H in a magnetic field of 0.5 and in a cavity of radius 5, m = −1, odd in z: a lower bound from the local energy, built term by term

An electron moves at distance r from a charge 1 fixed at the origin, and at distance ρ from the z axis. A magnetic field of strength 0.5 is parallel to z. In the symmetric gauge, and with spin left out, it adds 0.5²/8 times the squared distance from the axis, and 0.5/2 times the angular momentum about it. A hard wall confines it to r ≤ 5. E is the lowest level with angular momentum −1 about the z axis that is odd in z. In atomic units
  H = −∇²/2 + V, with V = −1/r − 1/4 + ρ²/32.
A large variational calculation gives E ≈ 0.246184 (computed). The task is to prove a lower bound without a basis set.

The configurations are 0 ≤ ρ ≤ r ≤ 5. The lowest state is unique and has no nodes beyond those that its symmetry forces, so it is χ times a function of r and ρ, where χ = (x − iy)z. As ∇²χ = 0, ∇²(χf) = χΔf, where Δf = ∇²f + 2∇χ·∇f/χ. Then
  |∇r|² = 1, |∇ρ|² = 1, ∇r·∇ρ = ρ/r, Δr = 6/r, Δρ = 3/ρ.

The local energy of φ = χ exp(−S) is
  W = Hφ/φ = V + ΔS/2 − |∇S|²/2.
For any state ψ of this form, integration by parts gives ⟨ψ|H − W|ψ⟩ = ∫|∇ψ − ψ∇φ/φ|²/2 ≥ 0, so E ≥ inf W (Barta's inequality). Here S must be finite inside the region. It may have cusps, but no kink across a surface, which would add a delta function to W. W is concave in the coefficients of S, so optimizing them is a convex problem with one constraint for each configuration, and only a few constraints are active. Adding a multiple of f to S changes W at the rate Δf/2 − ∇S·∇f. It can raise the best bound by at most its coefficient times the sum of these rates, weighted by the active constraints' Lagrange multipliers. Limits are for ε → 0⁺. Where W diverges, the constraint is that its leading coefficient is not negative, and the rates are those of that coefficient. The rates use the printed coefficients. Multipliers and optimized values are only computed. The multipliers add up to 1, apart from those where W diverges, and negligible ones are left out. “Proved” means that W ≥ the bound, with its denominators cleared, was verified rigorously for all configurations by Bernstein subdivision. Proved bounds are rounded down, and the gaps and their percentages come from the bounds and E as printed.

Start with S = αr + β ln(25 − r²), for which
  W = (3α − 1)/r − 1/4 + ρ²/32 − 7β/(25 − r²) − 2βr²/(25 − r²)² − (α − 2βr/(25 − r²))²/2.
With β = −1 and α = 0.5, E ≥ 0.03 is proved, which leaves a gap of 0.22 to the computed E.
At the optimum, the active constraints are:
  (1) r = 3.2, ρ = 0 (along the axis): multiplier 1
  (2) r = 5 − ε, ρ = 0 (at the wall, along the axis): ε²W → −β²/2 − β/2, multiplier 0.33
Constraint (1) lies on ρ = 0, where
  W = (3α − 1)/r − 1/4 − 7β/(25 − r²) − 2βr²/(25 − r²)² − (α − 2βr/(25 − r²))²/2.

Each new term comes from a scan of simple ones, with constants sized from the variational wave function. Every candidate in turn is added, with all the coefficients roughly optimized, and one is picked by how much of the gap it closes, with a penalty for a long Δf. The other candidates shown are sampled afterwards, favouring those that gain, but leaving out any that beat it or nearly tie. Pairs of the candidates shown are tried too, though some may be skipped. A pair is kept only if it looks clearly better than those tried that include the term picked and have no tiny coefficient. The search also tries dropping a term that it added earlier, or changing any constant in it. These tries are reported only when they are adopted.

Round 1. About 70 candidates are tried for a term γf, including these:
  f = ρ²/(r(10 + r)), Δf = 8/(r(10 + r)) − 8ρ²/(r³(10 + r)) − 8ρ²/(r²(10 + r)²) + 2ρ²/(r(10 + r)³).
  f = ρ⁴/r³, Δf = 24ρ²/r³ − 30ρ⁴/r⁵.
  f = ln(10 + r² − ρ²), Δf = 6/(10 + r² − ρ²) − 4r²/(10 + r² − ρ²)² + 4ρ²/(10 + r² − ρ²)².
  f = rρ²/(1 + r), Δf = 8r/(1 + r) + 10ρ²/(r(1 + r)) − 12ρ²/(1 + r)² + 2rρ²/(1 + r)³.
  f = ρ⁴/r, Δf = 24ρ²/r − 12ρ⁴/r³.
  f = ln(5 + ρ), Δf = 3/(ρ(5 + ρ)) − 1/(5 + ρ)².
  f = ρ², Δf = 8.
With all the coefficients optimized again:
  f | rates at (1), (2) | weighted sum | best γ | bound
  ρ²/(r(10 + r)) | 0.095, 0 | 0.095 | 1.5 | 0.151
  ρ⁴/r³ | 0, 0 | 0 | no gain (meaning under about 1% of what is left to gain)
  ln(10 + r² − ρ²) | −0.20, 0 | −0.2 | −0.56 | 0.148
  rρ²/(1 + r) | 3.0, 0 | 3 | 0.064 | 0.189
  ρ⁴/r | 0, 0 | 0 | no gain
  ln(5 + ρ) | +∞, +∞ | +∞ | 1.2 | 0.167
  ρ² | 4, 0 | 4 | 0.049 | 0.212
Keep ρ², so that S = αr + β ln(25 − r²) + γρ².
With γ = 0.0494, β = −0.9 and α = 0.45, E ≥ 0.21 is proved, which leaves a gap of 0.036.
At the optimum, the active constraints are:
  (1) r = 2.9, ρ = 0 (along the axis): multiplier 0.57
  (2) r = 2.7, ρ = 2.7 (perpendicular to the axis): multiplier 0.34
  (3) r = 4.53, ρ = 4.53 (perpendicular to the axis): multiplier 0.09
Constraint (2) lies on r = ρ, where
  W = (3α − 1)/ρ + 4γ − 1/4 + ρ²/32 − 7β/(25 − ρ²) − 2βρ²/(25 − ρ²)² − (α + 2γρ − 2βρ/(25 − ρ²))²/2.

Round 2. About 70 candidates are tried for a term δf, including these:
  f = ρ⁴/(10 + r), Δf = 24ρ²/(10 + r) − 14ρ⁴/(r(10 + r)²) + 2ρ⁴/(10 + r)³.
  f = ρ⁶, Δf = 48ρ⁴.
  f = ρ³/(10 + r)², Δf = 15ρ/(10 + r)² − 24ρ³/(r(10 + r)³) + 6ρ³/(10 + r)⁴.
  f = r²/(3 + r²), Δf = 18(7 + r²)/(3 + r²)³.
  f = ρ³/(3 + r)², Δf = 15ρ/(3 + r)² − 24ρ³/(r(3 + r)³) + 6ρ³/(3 + r)⁴.
  f = ρ⁴/(10 + r)⁴, Δf = 24ρ²/(10 + r)⁴ − 56ρ⁴/(r(10 + r)⁵) + 20ρ⁴/(10 + r)⁶.
One more from the sample is left out, because its weighted sum of rates is unreliable.
With all the coefficients optimized again:
  f | rates at (1), (2), (3) | weighted sum | best δ | bound
  ρ⁴/(10 + r) | 0, 0.24, −50 | −4.4 | −0.0046 | 0.218
  ρ⁶ | 0, 420, −21000 | −1700 | −0.000011 | 0.223
  ρ³/(10 + r)² | 0, −0.030, −0.54 | −0.059 | −0.34 | 0.214
  r²/(3 + r²) | −0.0088, −0.034, −0.11 | −0.026 | −0.30 | 0.219
  ρ³/(3 + r)² | 0, −0.25, −1.7 | −0.24 | −0.0041 | 0.212
  ρ⁴/(10 + r)⁴ | 0, −0.00054, −0.014 | −0.0014 | −12 | 0.215
Keep ρ⁶, so that S = αr + β ln(25 − r²) + γρ² + δρ⁶.
With δ = −0.00001, γ = 0.047, β = −0.99 and α = 0.46, E ≥ 0.221 is proved, which leaves a gap of 0.025.
At the optimum, the active constraints are:
  (1) r = 2.96, ρ = 2.35 (at 53° to the axis): multiplier 0.906
  (2) r = 3, ρ = 0 (along the axis): W = −α²/2 + 3αβ/8 − 9β²/128 + α − 65β/128 + 4γ − 7/12, multiplier 0.09
  (3) r = 4.88, ρ = 4.5 (at 67° to the axis): multiplier 0.004

Round 3. About 70 candidates are tried for a term ηf, including these:
  f = ρ²/(r(10 + r)).
  f = ρ²/(20 + ρ²), Δf = 3200/(20 + ρ²)³.
  f = ρ⁶/r⁵, Δf = 48ρ⁴/r⁵ − 60ρ⁶/r⁷.
  f = ln(3 + r²), Δf = 14/(3 + r²) − 4r²/(3 + r²)².
  f = ρ⁴/r.
  f = ln(3 + r), Δf = 6/(r(3 + r)) − 1/(3 + r)².
  f = rρ²/(3 + r²), Δf = 8r/(3 + r²) + 10ρ²/(r(3 + r²)) − 26rρ²/(3 + r²)² + 8r³ρ²/(3 + r²)³.
With all the coefficients optimized again:
  f | rates at (1), (2), (3) | weighted sum | best η | bound
  ρ²/(r(10 + r)) | −0.023, 0.10, −0.35 | −0.013 | −0.20 | 0.2248
  ρ²/(20 + ρ²) | −0.029, 0.2, −0.89 | −0.012 | no gain
  ρ⁶/r⁵ | 0.28, 0, −5.9 | 0.23 | no gain
  ln(3 + r²) | −0.031, 0.043, −3.0 | −0.036 | −0.47 | 0.2374
  ρ⁴/r | 3.6, 0, −430 | 1.5 | no gain
  ln(3 + r) | −0.011, 0.014, −1.1 | −0.013 | −0.77 | 0.2324
  rρ²/(3 + r²) | −0.18, 1, −8.1 | −0.11 | −0.065 | 0.2279
Keep ln(3 + r²), so that S = αr + β ln(25 − r²) + γρ² + δρ⁶ + η ln(3 + r²).
With η = −0.47, δ = −0.00002, γ = 0.0458, β = −0.986 and α = 0.7045, E ≥ 0.2372 is proved, which leaves a gap of 0.0090.
At the optimum, the active constraints are:
  (1) r = 2.2, ρ = 2.2 (perpendicular to the axis): multiplier 0.41
  (2) r = 2.96, ρ = 0 (along the axis): multiplier 0.28
  (3) r = 3.67, ρ = 2.75 (at 49° to the axis): multiplier 0.24
  (4) r = 4.51, ρ = 3.46 (at 50° to the axis): multiplier 0.07

Round 4. About 70 candidates are tried for a term ζf, including these:
  f = ln(2 + r² − ρ²), Δf = 6/(2 + r² − ρ²) − 4r²/(2 + r² − ρ²)² + 4ρ²/(2 + r² − ρ²)².
  f = ln(30 + r²), Δf = 14/(30 + r²) − 4r²/(30 + r²)².
  f = rρ², Δf = 8r + 10ρ²/r.
  f = ln(3 + r).
The rates are left out, because not all their weighted sums are reliable.
With all the coefficients optimized again:
  f | best ζ | bound
  ln(2 + r² − ρ²) | 0.0044 | 0.2383
  ln(30 + r²) | 0.75 | 0.2391
  rρ² | no gain
  ln(3 + r) | −1.0 | 0.2395
Keep ln(3 + r), so that S = αr + β ln(25 − r²) + γρ² + δρ⁶ + η ln(3 + r²) + ζ ln(3 + r).
With ζ = −1, η = −0.16, δ = −0.00002, γ = 0.046, β = −0.993 and α = 0.709, E ≥ 0.2393 is proved, which leaves a gap of 0.0069.

So far, S = 0.709r − 0.993 ln(25 − r²) + 0.046ρ² − 0.00002ρ⁶ − 0.16 ln(3 + r²) − ln(3 + r)
gives E ≥ 0.2393. The gap is 3.2% of the first one. Optimized, all the terms give 0.2395, and leaving out one that was added earlier would give:
  without ρ²: 0.070
  without ρ⁶: 0.218
  without ln(3 + r²): 0.2324

The search went further. Those steps are left out, as each gained little or was not proved, but they did lead to a better bound. The best one proved is E ≥ 0.2407, which leaves a gap of 0.0055, and comes from
  S = 0.7827r − 0.989 ln(25 − r²) + 0.037ρ² − 0.000012ρ⁶ − 0.46 ln(3 + r²) − 0.5 ln(3 + r) + 0.07rρ²/(10 + r²) − 0.001rρ².